How small can Ce¹²⁺ be?

Ce¹²⁺ (palladium-like cerium) has 46 electrons and a fixed nucleus, with H = Σᵢ(−½∇ᵢ² − 58/rᵢ) + W (continuum, nonrelativistic, atomic units), where W sums 1/rᵢⱼ over 1035 pairs. What do bounds on energies prove about ⟨Σrᵢ⟩, ⟨Σrᵢ²⟩ and ⟨Σ1/rᵢ²⟩ in an exact ground state, of energy E?

Bounds are rounded outwards (lower ones down, upper ones up), as are the two percentages that pin ⟨Σ1/rᵢ²⟩. The gap and percentages come from the printed numbers.

The Hartree–Fock determinant [Kr] 4d¹⁰ ¹S gives E ≤ −8529. So for an observable A and any number t, a lower bound L on H + tA gives, in the ground state, t⟨A⟩ ≥ L − E ≥ L + 8529. Smearing the 46 electrons to Gaussians of width s lowers their repulsion, and their difference from a screening charge (charges q shaped like exp(−r²/a²)) has a positive Coulomb energy. Dropping that square gives Onsager's inequality W ≥ Σᵢu(rᵢ) − D, with u(r) = maxₛ[Σq erf(r/√(a² + s²))/r − 1/(√(2π)s)] and D = ΣΣqq′/√(π(a² + a′²)). That leaves independent electrons, whose lowest levels we add up. At t = 0, (q, a) = (1.7, 0.026), (6, 0.074), (16.8, 0.2), (21.4, 0.58) gives D ≤ 2936.04 (the unrounded sum of self-energies near 44.3, 194, 563, 315 and cross terms near 147, 160, 70.7, 533, 248, 661). At a few radii, with one term for each Gaussian and the smeared electron's self-energy last, adding the terms as rounded:

r | best s | u(r) | screened charge 58 − ru
0.02 | 0.019 | 53 + 87 + 94 + 42 − 21 = 255 | 52.9
0.05 | 0.028 | 31.8 + 75.4 + 92.0 + 41.5 − 14.2 = 226.5 | 46.7
0.1 | 0.043 | 16.9 + 54.1 + 85.8 + 41.1 − 9.3 = 188.6 | 39.1
0.2 | 0.072 | 8.5 + 29.8 + 68.6 + 39.8 − 5.5 = 141.2 | 29.8
0.5 | 0.17 | 3.40 + 12.00 + 33.36 + 32.44 − 2.35 = 78.85 | 18.6
1 | 0.35 | 1.70 + 6.00 + 16.79 + 20.61 − 1.14 = 43.96 | 14.0
2 | 0.84 | 0.85 + 3.00 + 8.39 + 10.64 − 0.47 = 22.41 | 13.2

Lower bounds on the filled levels of −½∇² − 58/r + u are 1s² −1434.03, 2s² −232.76, 2p⁶ −221.79, 3s² −57.25, 3p⁶ −52.30, 3d¹⁰ −42.83, 4s² −17.83, 4p⁶ −15.90, 4d¹⁰ −12.41, so E ≥ −5776.08 − 2936.04 ≥ −8713. That gap, 184 or 2.2% of the upper bound's size, gets divided by t, so t can't be small, while a large t distorts the atom.

The virial theorem puts the kinetic energy at T ≤ 8713. Hardy's inequality gives ⟨Σ1/rᵢ²⟩ ≤ 8T ≤ 69704. Filling oscillator shells, 2 × 1.5 + 6 × 2.5 + 12 × 3.5 + 20 × 4.5 + 6 × 5.5 = 183, gives ⟨Σrᵢ²⟩ ≥ 183²/2T ≥ 1.9. Filling hydrogenic ones gives ⟨Σ1/rᵢ⟩ ≤ 2√((2/2 + 8/8 + 18/18 + 18/32)T) ≤ 353, so ⟨Σrᵢ⟩ ≥ 46²/353 ≥ 5.9. Adding tA to the one-electron potential, and refitting the screening, gives, around the best t:

A | t | L | ⟨A⟩
Σ1/rᵢ² | −0.02 | −9093 | ≤ 28200
Σ1/rᵢ² | −0.05 | −9838 | ≤ 26180
Σ1/rᵢ² | −0.1 | −12302 | ≤ 37730
Σ1/rᵢ² | 0.03 | −8251 | ≥ 9266
Σ1/rᵢ² | 0.07 | −7766 | ≥ 10900
Σ1/rᵢ² | 0.15 | −7058 | ≥ 9806
Σrᵢ | 50 | −7930 | ≥ 11.9
Σrᵢ | 100 | −7240 | ≥ 12.8
Σrᵢ | 200 | −6017 | ≥ 12.5
Σrᵢ² | 50 | −8323 | ≥ 4.1
Σrᵢ² | 100 | −8026 | ≥ 5.0
Σrᵢ² | 200 | −7559 | ≥ 4.8

With the term 100r², (q, a) = (1.5, 0.024), (5, 0.066), (13.3, 0.16), (26.1, 0.38) gives D ≤ 3485.74 and, per electron, the lower bounds 1s² −1411.04, 2s² −212.39, 2p⁶ −201.05, 3s² −35.85, 3p⁶ −31.10, 3d¹⁰ −22.28, 4s² 18.96, 4p⁶ 20.71, 4d¹⁰ 23.27, so H + tA ≥ −4539.38 − 3485.74 ≥ −8026. Hence ⟨Σrᵢ²⟩ ≥ (−8026 + 8529)/100 ≥ 5.0.

With the term 100r, (q, a) = (1.5, 0.024), (5, 0.066), (14.6, 0.16), (24.9, 0.39) gives D ≤ 3539.54 and, per electron, the lower bounds 1s² −1404.97, 2s² −200.23, 2p⁶ −189.96, 3s² −16.17, 3p⁶ −11.91, 3d¹⁰ −4.21, 4s² 41.45, 4p⁶ 43.08, 4d¹⁰ 45.50, so H + tA ≥ −3699.68 − 3539.54 ≥ −7240. Hence ⟨Σrᵢ⟩ ≥ (−7240 + 8529)/100 ≥ 12.8.

The term −0.05/r² lowers the effective l of s states to √(¼ − 0.1) − ½ = −0.11. Then (q, a) = (1.7, 0.021), (5.8, 0.069), (16.7, 0.19), (21.8, 0.57) gives D ≤ 3035.65 and, per electron, the lower bounds 1s² −1870.87, 2s² −273.20, 2p⁶ −229.56, 3s² −65.04, 3p⁶ −53.44, 3d¹⁰ −42.74, 4s² −19.62, 4p⁶ −16.06, 4d¹⁰ −12.31, so H + tA ≥ −6802.32 − 3035.65 ≥ −9838. Hence ⟨Σ1/rᵢ²⟩ ≤ (−9838 + 8529)/(−0.05) ≤ 26180.

For comparison, per electron in the determinant's (not canonical) orbitals:

subshell | ⟨1/r²⟩ | ⟨r⟩ | ⟨r²⟩
1s | 6625 | 0.0262 | 0.000916
2s | 716 | 0.112 | 0.0147
2p | 239 | 0.0952 | 0.0110
3s | 150 | 0.292 | 0.0975
3p | 49.6 | 0.282 | 0.0922
3d | 28.0 | 0.253 | 0.0754
4s | 35.4 | 0.659 | 0.488
4p | 11.5 | 0.676 | 0.517
4d | 5.91 | 0.716 | 0.588
sum over all 46 | 17193 | 18.2 | 11.6

So ⟨Σ1/rᵢ²⟩, of which 1s supplies 77%, is pinned between 63% and 153% of the determinant's value. The bound on ⟨Σrᵢ⟩ reaches 70% (from T alone, 32%), and that on ⟨Σrᵢ²⟩, of which 4d supplies 51%, reaches 43% (from T alone, 16%). Neither gets an upper bound, since for t < 0 the energy is unbounded below.